Moment hierarchy for the mixed-spin (1/2, 3/2) Heisenberg model on a bond-depleted body-centred cubic lattice, J = (1, 1, 1, 1)

Spins 1/2 (A sites) and 3/2 (B sites) sit on an infinite body-centred cubic lattice with 1/3 of its bonds removed. Its 3D cell has three sites (A, B1, B2), and A(1,0,0) is A shifted by (1,0,0) cells. Each cell's eight bonds form four symmetry classes:
class 1, J₁ = 1: B1–B2 (making dimers)
class 2, J₂ = 1: A–A(1,0,0) (making chains)
class 3, J₃ = 1: B1–B2(0,0,1), B1–B2(0,1,1) (making chains)
class 4, J₄ = 1: A–B1(−1,0,0), A–B1(−1,−1,0), A–B2, A–B2(0,−1,0) (making one-dimensional strands)
H = Σ J Sᵢ·Sⱼ counts each bond once, with ħ = 1. Bound the ground-state energy per site, e.

Bounds and proved ranges are rounded outwards (lower ends down, upper ends up). Gaps and percentages come from the printed numbers.

Let c₁, c₂, c₃, c₄ be the means of ⟨S·S⟩ over each class. Then e = (1/3)c₁ + (1/3)c₂ + (2/3)c₃ + (4/3)c₄. Squares give a first bound. Their four-spin terms cancel by S×S = iS, and an unbonded pair is given its extreme S·S.
Let S be A's spin, and L₂ the sum over A(1,0,0), A(−1,0,0) and L₄ the sum over B1(−1,0,0), B1(−1,−1,0), B2, B2(0,−1,0). For U = −7.9 S − 0.5 L₂ − 0.5 L₄ + iS×(0.9 L₂ + L₄) and V = 3.9 + S·(0.9 L₂ + L₄),
  0 ≤ U†·U + V² = 62.0175 + 27.43 S·L₂ + 29.5 S·L₄ + 0.8575 L₂² + 1.85 L₂·L₄ + L₄².
On average S·L₂ = 2c₂, S·L₄ = 4c₄, L₂² ≤ 2, L₂·L₄ ≤ 6 and L₄² ≤ 42, so 54.86 c₂ + 118c₄ ≥ −116.8325.
Let S be B1's spin, and L₁ the spin of B2, L₃ the sum over B2(0,0,1), B2(0,1,1) and L₄ the sum over A(1,0,0), A(1,1,0). For U = −6.4 S − 1.5 L₁ − 1.5 L₃ − 1.3 L₄ + iS×(L₁ + L₃ + 0.9 L₄) and V = 9.6 + S·(L₁ + L₃ + 0.9 L₄),
  0 ≤ U†·U + V² = 245.76 + 47.2 S·L₁ + 47.2 S·L₃ + 42.29 S·L₄ + 6L₁² + 12L₁·L₃ + 10.65 L₁·L₄ + 6L₃² + 10.65 L₃·L₄ + 4.7275 L₄².
On average S·L₁ = c₁, S·L₃ = 2c₃, S·L₄ = 2c₄, L₁² = 3.75, L₁·L₃ ≤ 4.5, L₁·L₄ ≤ 1.5, L₃² ≤ 12, L₃·L₄ ≤ 3 and L₄² ≤ 2, so 47.2 c₁ + 94.4 c₃ + 84.58 c₄ ≥ −451.64.
Multiplying by 0.006237 and 0.007062 and adding gives e ≥ −3.91817 + R, with the remainder R = 0.000007 c₁ − 0.00883 c₂ + 0.00002 c₃ + 0.00007 c₄ (rounded away from zero). Since c₁ ≥ −15/4, c₂ ≤ 1/4, c₃ ≥ −15/4 and c₄ ≥ −5/4, R ≥ −0.0024. So e ≥ −3.9206.

Any state bounds e from above. These repeat a unit along the given cell vectors, perhaps with commuting or disjoint gates on top, so that interval arithmetic can evaluate them on the infinite lattice.
optimized unit | repeated by | e ≤
six unentangled spins | (2,0,0) (0,1,0) (0,0,1) | −3.3333
six spins with 16 commuting gates exp(−iθSᶻSᶻ), one a bond, in local axes | (2,0,0) (0,1,0) (0,0,1) | −3.6362
two 8-site and two 4-site clusters | (2,1,1) (2,−1,−1) (0,1,−1) | −3.4935
two 6-site clusters joined by six 2-site gates | (2,0,0) (0,1,1) (0,1,−1) | −3.5764

The matrix ⟨P†Q⟩ over any list of operators is positive semidefinite in every state. A ground state averaged over symmetries keeps its energy, so entries can be equated under translations and 4 point operations, and many vanish or coincide by spin symmetries and time reversal. Optimizing over the remaining entries, or moments, is a semidefinite program, whose dual certificate is verified in interval arithmetic. Lists are centred on A and B1, with 1 included, and reach is the sum of an operator's sites' distances from the centre, in bonds. For example, with A, A(1,0,0), B2 as sites 0 to 2, the matrix's real part, summed over components, includes
P \ Q | S₀ | S₁ | S₂ | iS₀×S₁ | iS₀×S₂
S₀ | 3/4 | c₂ | c₄ | −c₂ | −c₄
S₁ | c₂ | 3/4 | ⟨S₁·S₂⟩ | c₂ | 0
S₂ | c₄ | ⟨S₁·S₂⟩ | 15/4 | 0 | c₄
iS₀×S₁ | −c₂ | c₂ | 0 | 3/8 − (1/2)c₂ | (1/2)⟨S₁·S₂⟩
iS₀×S₂ | −c₄ | 0 | c₄ | (1/2)⟨S₁·S₂⟩ | 15/8 − (1/2)c₄

rung | operators added (how many at each centre) | moments | e ≥ | relative gap to −3.6362 | uncertified c₁, c₂, c₃, c₄ | seconds
1 | Sᵢ to reach 1 (7+6) | 14 | −6.2361 | 72% | −3.75, −0.75, −3.75, −1.68 | <0.1
2 | Sᵢ to reach 2 (25+22) | 83 | −6.2361 | 72% | −3.75, −0.75, −3.75, −1.68 | <0.1
3 | Sᵢ·Sⱼ on bonds to reach 3 (32+27) | 241 | −5.2192 | 44% | −3.74, −0.30, −3.75, −1.03 | <0.1
4 | Sᵢ×Sⱼ on bonds to reach 1 (6+5) | 241 | −3.9190 | 7.8% | −2.68, −0.28, −2.68, −0.86 | <0.1
5 | rank-2 SᵢSⱼ on bonds to reach 1 (6+5) | 241 | −3.9190 | 7.8% | −2.68, −0.28, −2.68, −0.86 | <0.1
6 | products of spins two steps apart to reach 2 (99+78) | 1037 | −3.7962 | 4.4% | −2.59, −0.27, −2.60, −0.83 | 0.5
7 | three-spin products to reach 2 (60+40) | 1083 | −3.7884 | 4.2% | −2.58, −0.27, −2.59, −0.83 | 0.8
8 | Sᵢ to reach 3 (69+63); Sᵢ·Sⱼ on bonds to reach 5 (100+92); Sᵢ×Sⱼ on bonds to reach 3 (32+27); rank-2 SᵢSⱼ on bonds to reach 3 (32+27) | 3955 | −3.7426 | 2.9% | −2.55, −0.26, −2.56, −0.82 | 28
Rank 2 is the symmetric traceless part of the tensor product, and pairs two steps apart get all three products. Three-spin products live on connected triples, as Sᵢ(Sⱼ·Sₖ) and Sᵢ·(Sⱼ×Sₖ). The levels of a two-arm star require 2c₃ ≥ −6, but rungs 1, 2 and 3 have −7.50, −7.50 and −7.50. Rung 4 has −5.36.

Starting from rung 7's −3.7884, each group of operators is either dropped or extended by one shell, and the extensions' gains were used to choose rung 8:
operators | e ≥ if dropped | next reach (how many) | moments | e ≥ if extended
Sᵢ | −3.8708 | 3 (69+63) | 2162 | −3.7515
Sᵢ·Sⱼ on bonds | −3.7931 | 5 (100+92) | 2468 | −3.7874
Sᵢ×Sⱼ on bonds | −3.8059 | 3 (32+27) | 1866 | −3.7577
rank-2 SᵢSⱼ on bonds | −3.7884 | 3 (32+27) | 1866 | −3.7884
products of spins two steps apart | −3.8990 | not run | – | –
three-spin products | −3.7962 | 3 (164+128) | 2830 | −3.7569
Dropping products of spins two steps apart costs most, 0.1106 or 73% of that rung's gap. Of the extensions that were run, that of Sᵢ gains most, 0.0369 or 24% of that rung's gap. Adding Sᵢ·Sⱼ on bonds gained 1.0169 at first, but only 0.0047 of that is lost by dropping them now.

Rung 8 raises the −3.9206 worked out above to −3.7426, with a separate certificate that isn't printed. So −3.7426 ≤ e ≤ −3.6362, which is 0.3029 to 0.4093 below the unentangled state's −3.3333. Quantum Monte Carlo on 1080 sites at temperature 1/20 gives an uncertified −3.6884 ± 0.0009, 51% of the way from the lower bound to the upper. Minimizing and maximizing a mean under rung 7 and e ≤ −3.6362 bounds it too.
symmetry-averaged mean | rung 8, uncertified | best trial state | proved range
c₁ | −2.553 | −2.473 | −3.101 to −1.802
c₂ | −0.265 | −0.264 | −0.414 to −0.036
c₃ | −2.562 | −2.473 | not run
c₄ | −0.822 | −0.806 | −0.874 to −0.641
S·S on A–B1 (2 steps) | 0.694 | not run | ≥ 0.418
S·S on A–B1(0,−1,−1) (2 steps) | 0.710 | not run | ≥ 0.432
S·S on A–B2(0,0,1) (3 steps) | −0.693 | not run | −1.126 to −0.058
S·S on A–B1(1,0,0) (3 steps) | −0.674 | not run | not run
S·S on A–A(0,0,1) (4 steps) | 0.237 | not run | not run

At other values of J₃, rung 7 and a state with commuting gates, its repeating unit and angles chosen afresh for each row, give these bounds, beside the rung's uncertified means:
J₃ | e ≥ | e ≤ | relative gap | c₁ | c₂ | c₃ | c₄ | S·S on A–B1
0.25 | −2.5658 | −2.4585 | 4.4% | −3.02 | −0.25 | −2.19 | −0.83 | 0.70
0.5 | −2.9505 | −2.8334 | 4.1% | −2.84 | −0.26 | −2.40 | −0.84 | 0.71
0.75 | −3.3617 | −3.2286 | 4.1% | −2.70 | −0.26 | −2.52 | −0.84 | 0.71
1.25 | −4.2248 | −4.0519 | 4.3% | −2.49 | −0.27 | −2.64 | −0.83 | 0.71
1.5 | −4.6682 | −4.4730 | 4.4% | −2.41 | −0.27 | −2.68 | −0.82 | 0.70
2 | −5.5689 | −5.3262 | 4.6% | −2.29 | −0.28 | −2.72 | −0.81 | 0.70